Relaxation rate of a facilitated spin chain with a softened constraint

In equilibrium the sites of an infinite chain independently hold 0 or 1, with probabilities 1/5 and 4/5. Site i is redrawn at rate 1 if at least one of the sets {i − 2, i − 1, i + 2}, {i − 2, i + 1, i + 2} and {i − 1, i + 1, i + 2} holds only 1's, and at rate 1/10 otherwise. Bound the generator's gap Δ.

All bounds are rounded outwards (lower ones down, upper ones up). The percentage width comes from the printed bounds, as does the percentage after “at least”, which is rounded down.

Minus the generator is H = Σhᵢ, where hᵢ = g(1 − average over site i), and the rate g depends on the context, which is written with a dot for that site. Comparison with independent sites gives Δ ≥ 1/10.

On 2 free sites (in parentheses) between fixed ones, the slowest blocks of H are
00(00,01,10,11)00 (and 6 more with this spectrum): [[8,−4,−4,0], [−1,5,0,−4], [−1,0,5,−4], [0,−1,−1,2]]/50, eigenvalues 0, 1/10 (×2), 1/5
00(00,01,10,11)11 (and 4 more with this spectrum): [[8,−4,−4,0], [−1,5,0,−4], [−1,0,41,−40], [0,−1,−10,11]]/50, characteristic polynomial x(10x − 1)(500x² − 600x + 91), eigenvalues 0, 1/10, (30 − √445)/50, (30 + √445)/50
01(00,01,10,11)11: [[44,−40,−4,0], [−10,50,0,−40], [−1,0,41,−40], [0,−10,−10,20]]/50, characteristic polynomial x(x − 1)(50x² − 105x + 46), eigenvalues 0, (21 − √73)/20, 1, (21 + √73)/20
10(00,01,10,11)11: [[8,−4,−4,0], [−1,41,0,−40], [−1,0,41,−40], [0,−10,−10,20]]/50, characteristic polynomial x(50x − 41)(50x² − 69x + 10), eigenvalues 0, 0.165, 41/50, 1.22
11(00,01,10,11)10: [[44,−4,−40,0], [−1,41,0,−40], [−10,0,14,−4], [0,−10,−1,11]]/50, eigenvalues 0, 1/10, 1, 11/10

On 3 free sites, the slowest blocks of H are
00(000,001,010,011,100,101,110,111)00: [[12,−4,−4,0,−4,0,0,0], [−1,9,0,−4,0,−4,0,0], [−1,0,9,−4,0,0,−4,0], [0,−1,−1,6,0,0,0,−4], [−1,0,0,0,9,−4,−4,0], [0,−1,0,0,−1,6,0,−4], [0,0,−1,0,−1,0,6,−4], [0,0,0,−1,0,−1,−1,3]]/50, eigenvalues 0, 1/10 (×3), 1/5 (×3), 3/10
00(000,001,010,011,100,101,110,111)01 (and 3 more with this spectrum): [[12,−4,−4,0,−4,0,0,0], [−1,9,0,−4,0,−4,0,0], [−1,0,9,−4,0,0,−4,0], [0,−1,−1,6,0,0,0,−4], [−1,0,0,0,9,−4,−4,0], [0,−1,0,0,−1,6,0,−4], [0,0,−1,0,−1,0,42,−40], [0,0,0,−1,0,−1,−10,12]]/50, characteristic polynomial x(10x − 1)²(5x − 1)²(6250x³ − 9375x² + 3275x − 312), eigenvalues 0, 1/10 (×2), 0.163, 1/5 (×2), 0.293, …

A short certificate, checked exactly, is M = 0.35{h₁,h₂} + 0.65{h₂,h₃} + {h₁,h₃} + ΣᵢΣ_P aᵢ(P) g(P) Pᵢ ≥ 0, where h = Σg(P) P, with one projector P for each context:
context | g | a₁, a₂, a₃ | g − Σa
00·00, 00·01, 00·10 | 1/10 | 0, 0, −0.05 | 0.15
00·11, 10·01 | 1/10 | 0.01, 0, −0.06 | 0.15
01·00 | 1/10 | −0.03, 0, −0.02 | 0.15
01·01, 10·00 | 1/10 | 0, −0.05, 0 | 0.15
01·10 | 1/10 | −0.07, 0.02, 0 | 0.15
01·11 | 1 | 0.4, 0.17, 0.28 | 0.15
10·10 | 1/10 | −0.07, 0, 0.02 | 0.15
10·11 | 1 | 0.4, 0.07, 0.38 | 0.15
11·00 | 1/10 | −0.1, 0.01, 0.04 | 0.15
11·01 | 1 | 0.4, 0, 0.45 | 0.15
11·10 | 1/10 | −0.07, 0.01, 0.01 | 0.15
11·11 | 1 | 0.4, 0.1, 0.35 | 0.15
The anticommutators have total weight 1 at each distance up to 2, as in H², and farther terms commute and have products ≥ 0. So the translates of M add up to at most H² − 0.15H, and Δ ≥ 0.15.

Upper bounds. A test function Σₓe^(ikx)uₓ gives Δ ≤ f/S, its Dirichlet form over its variance, per site. Below, [w] is 1 where the string w occurs and 0 elsewhere. For u = [000] at k = 0, f sums probability × rate × |change|² over one direction of each move that contributes: 00(1→0)00 4/3125 × 1/50 × 9; 00(1→0)01 16/3125 × 1/50 × 4; 00(1→0)1 16/625 × 1/50 × 1; 10(1→0)00 16/3125 × 1/50 × 4; 10(1→0)01 64/3125 × 1/50 × 1; 1(1→0)00 16/625 × 1/50 × 1. S is the Fourier sum of the covariances at all distances, and both come from unrounded values. The best few distinct bounds from each length of string, with k the best multiple of π/2 or π/3 for each u:
u | mean | covariance at distance 0, 1, … | k | S | f | Δ ≤
[0] | 1/5 | 4/25 | 0 | 4/25 | 0.11922 | 0.746
[00] | 1/25 | 24/625, 4/625 | 0 | 32/625 | 2904/78125 | 363/500
[01] | 4/25 | 84/625, −16/625 | π | 116/625 | 0.1538 | 0.829
[000] | 1/125 | 124/15625, 24/15625, 4/15625 | 0 | 36/3125 | 194/78125 | 97/450
[010] | 4/125 | 484/15625, −16/15625, 64/15625 | π | 644/15625 | 1666/78125 | 119/230
[0001] | 4/625 | 0.00636, −16/390625, −16/390625, −16/390625 | 0 | 0.00611 | 0.00141 | 0.231
[11000] | 16/3125 | 0.00509, −0.0000262, −0.0000262, −0.0000262, … | 0 | 0.00488 | 0.00126 | 0.259
[110001] | 64/15625 | 0.00408, −0.0000168, −0.0000168, −0.0000168, … | π/3 | 0.00413 | 0.00123 | 0.298
Optimizing u on 2, 3, 7, 9 sites (2, 4, 64, 256 parameters, 0.5 s) gives Δ ≤ 0.663, 0.2062, 0.20213, 0.20207 at k = 0.

Lower bounds. Let εₘ be the least nonzero level of m consecutive terms with the worst fixed boundary. Terms more than 2 apart commute, so their products are ≥ 0, and ‖h‖ ≤ 1. Squaring the block and adding its translates, as Knabe did, then gives Δ ≥ (mεₘ − 2²)/(m − 2), which no length below makes positive. More flexibly, a semidefinite program makes Σᵢⱼhᵢhⱼ/(m − |i − j|) − γΣhᵢ/m + Y⊗1 − 1⊗Y ≥ 0 on the block, where Y acts on the excited states of m − 1 terms, within each class of strings that they connect. Over all translates Y cancels and only distant products are missing, so H² ≥ γH and Δ ≥ γ.
m | largest matrix | εₘ ≥ | that boundary | unknowns in Y | γ | seconds
3 | 8 | 1/10 | 00…00 | 96 | 0.169 | 0.1
4 | 16 | 1/10 | 00…00 | 448 | 0.1958 | 0.2
5 | 32 | 1/10 | 00…00 | 1920 | 0.20123 | 2
6 | 64 | 1/10 | 00…00 | 7936 | 0.20187 | 95
7 | 128 | 0.099999 | 00…00 | – | not run | 0.2
8 | 256 | 0.099999 | 00…00 | – | not run | 0.8

What mattered at m = 5. Each version of that inequality is limited by a worst block state (uncertified), whose products at distance 0, 1, … add up to about the best γ, in units of its energy. With Y = 0 it has 20, ≈0, ≈0, 40, 40% of its energy on successive terms (averaged over degenerate states), whereas Y forces equal shares.
version | % of its energy in the leading contexts | products by distance | γ
Y = 0 | 11·10: 33, 11·00: 18, 00·11: 13, 01·10: 8, the rest: 28 | 0.1000, ≈0, ≈0, ≈0, ≈0 | 0.0999
no products beyond distance 2 | 01·00: 13, 00·11: 10, 01·10: 10, 10·01: 9, the rest: 58 | 0.192, 0.002, −0.009 | 0.185
full | 00·11: 17, 10·01: 16, 11·00: 15, 00·01: 12, the rest: 40 | 0.160, 0.035, 0.001, 0.004, 0.002 | 0.20123

So 0.20187 ≤ Δ ≤ 0.20207, a width of 0.099% of the upper bound. The level ε₈ ≤ 0.100001, with 20, ≈0, ≈0, ≈0, ≈0, ≈0, 40, 40% of its energy on successive terms (averaged over its degenerate states), lies at least 50% below Δ: the ends put it inside the bulk gap.